The spinless Salpeter equation for a particle of mass 5 in a potential that changes its power

In the continuum in three dimensions (ħ = c = 1), H = √(p² + 25) + V(r), with V = 4r²/√(1 + r²). Bound the lowest level E for ℓ = 0, 1 and 2. Gaps are relative to the kinetic energy, without the rest mass.

Bounds are rounded outwards (lower ones down, upper ones up). Gaps and other percentages come from the printed numbers.

Two local substitutes for the root give lower bounds. One is Herbst's inequality, which in the sector ℓ is |p| ≥ C/r with C = 2Γ(ℓ/2 + 1)²/Γ(ℓ/2 + ½)². It's applied after √(p² + 25) ≥ s|p| + 5√(1 − s²) for any s in [0, 1]. The other uses that the square root is operator monotone: for any φ(r), 25 + p² ≥ M = 25 + φ′ + (2ℓ + 2)φ/r − φ², so H ≥ V + √M if M ≥ 0. From above, the root lies below each tangent (25 + p² + μ²)/(2μ), which gives a Schrödinger operator, and Ritz's method can take it exactly in momentum space. All bounds are proved in interval arithmetic. Brackets show the gap to the best bound on the other side.

For ℓ = 0, where the kinetic energy is about 0.807 (uncertified):
- With C = 2/π and s = 0.37, V + 0.37C/r ≥ 1.1261, with its minimum at r ≈ 0.32, and the mass adds about 4.6452, so E ≥ 5.771 (109%).
- φ = 7.4r e^(−0.5r) gives M = 25 + 22.2e^(−0.5r) − 3.7r e^(−0.5r) − 54.76r²e^(−r) and E ≥ 6.597 (6.2%), tightest at r ≈ 0.46.
- φ = 7.43r e^(−0.5r) − 1.1r e^(−5r) gives M = 25 + 22.29e^(−0.5r) − 3.715r e^(−0.5r) − 55.2049r²e^(−r) − 3.3e^(−5r) + 5.5r e^(−5r) + 16.346r²e^(−5.5r) − 1.21r²e^(−10r) and E ≥ 6.614 (4.1%), tightest at r ≈ 0.43.
- The best φ solves a Klein–Gordon problem: a validated node count shows 25 + p² ≥ max(6.6416 − V, 0)², so E ≥ 6.6416 (0.67%).
- The nonrelativistic tangent μ = 5 adds 5 to the level of p²/10 + V, at most 1.73954, so E ≤ 6.7396 (12%).
- The tangent μ = 5.81 adds about 5.05646 to the level of p²/11.62 + V, at most 1.62280, so E ≤ 6.6793 (4.7%).
- The radial function e^(−3.3r) has ⟨V⟩ ≈ 0.88128 and ⟨p²⟩ = 10.89, so Jensen's inequality would put its kinetic term below 5.99083. Its momentum density, ∝ p²/(p² + 10.89)⁴, gives about 5.88934, so E ≤ 6.7707 (16%).
- Polynomials of 4, 6 and 8 terms times e^(−10r) give E ≤ 6.684844, 6.647122 and 6.647025 (1.9 s).
So 6.6416 ≤ E ≤ 6.647025, a gap of 0.67%. The last Ritz step gained 1.8% of that.

For ℓ = 1, where the kinetic energy is about 1.27 (uncertified):
- With C = π/2 and s = 0.53, V + 0.53C/r ≥ 2.559, with its minimum at r ≈ 0.51, and the mass adds about 4.240, so E ≥ 6.79 (65%).
- φ = 8r e^(−0.5r) gives M = 25 + 40e^(−0.5r) − 4r e^(−0.5r) − 64r²e^(−r) and E ≥ 7.573 (3.7%), tightest at r ≈ 0.65.
- φ = 10.04r e^(−0.5r) − 1.738r/(0.5 + r) gives M = 25 − 8.69/(0.5 + r) + 50.2e^(−0.5r) − 5.02r e^(−0.5r) + 1.738r/(0.5 + r)² − 3.020644r²/(0.5 + r)² + 34.89904r²e^(−0.5r)/(0.5 + r) − 100.8016r²e^(−r) and E ≥ 7.603 (1.3%), tightest at r ≈ 0 and 0.63.
- The best φ gives E ≥ 7.6139 (0.47%).
- The nonrelativistic tangent μ = 5 adds 5 to the level of p²/10 + V, at most 2.80683, so E ≤ 7.8069 (15%).
- The tangent μ = 6.3 adds about 5.13413 to the level of p²/12.6 + V, at most 2.52929, so E ≤ 7.6635 (3.9%).
- The radial function r e^(−4r) has ⟨V⟩ ≈ 1.42246 and ⟨p²⟩ = 16, so Jensen's inequality would put its kinetic term below 6.40313. Its momentum density, ∝ p⁴/(p² + 16)⁶, gives about 6.30316, so E ≤ 7.7257 (8.8%).
- Polynomials of 4, 6 and 8 terms times r e^(−8r) give E ≤ 7.620331, 7.619942 and 7.619931 (1.5 s).
So 7.6139 ≤ E ≤ 7.619931, a gap of 0.47%. The last Ritz step gained 0.18% of that.

For ℓ = 2, where the kinetic energy is about 1.69 (uncertified):
- With C = 8/π and s = 0.62, V + 0.62C/r ≥ 3.845, with its minimum at r ≈ 0.65, and the mass adds about 3.923, so E ≥ 7.76 (45%).
- φ = 8.3r e^(−0.5r) gives M = 25 + 58.1e^(−0.5r) − 4.15r e^(−0.5r) − 68.89r²e^(−r) and E ≥ 8.469 (2.7%), tightest at r ≈ 0.74.
- φ = 2.5r e^(−0.5r) + 18.254r/(4 + r²) gives M = 25 + 17.5e^(−0.5r) − 1.25r e^(−0.5r) + 127.778/(4 + r²) − 6.25r²e^(−r) − 91.27r²e^(−0.5r)/(4 + r²) − 369.716516r²/(4 + r²)² and E ≥ 8.5074 (0.46%), tightest at r ≈ 0.54 and 0.97.
- The best φ gives E ≥ 8.5093 (0.35%).
- The nonrelativistic tangent μ = 5 adds 5 to the level of p²/10 + V, at most 3.80992, so E ≤ 8.8100 (18%).
- The tangent μ = 6.7 adds about 5.21567 to the level of p²/13.4 + V, at most 3.34992, so E ≤ 8.5656 (3.3%).
- The radial function r² e^(−4.7r) has ⟨V⟩ ≈ 1.84965 and ⟨p²⟩ = 22.09, so Jensen's inequality would put its kinetic term below 6.86222. Its momentum density, ∝ p⁶/(p² + 22.09)⁸, gives about 6.75496, so E ≤ 8.6047 (5.6%).
- Polynomials of 4, 6 and 8 terms times r² e^(−10r) give E ≤ 8.535008, 8.515219 and 8.515218 (1.8 s).
So 8.5093 ≤ E ≤ 8.515218, a gap of 0.35%. The last Ritz step gained under 0.1% of that.

The step from ℓ = 0 to ℓ = 1 is therefore between 0.966 and 0.979.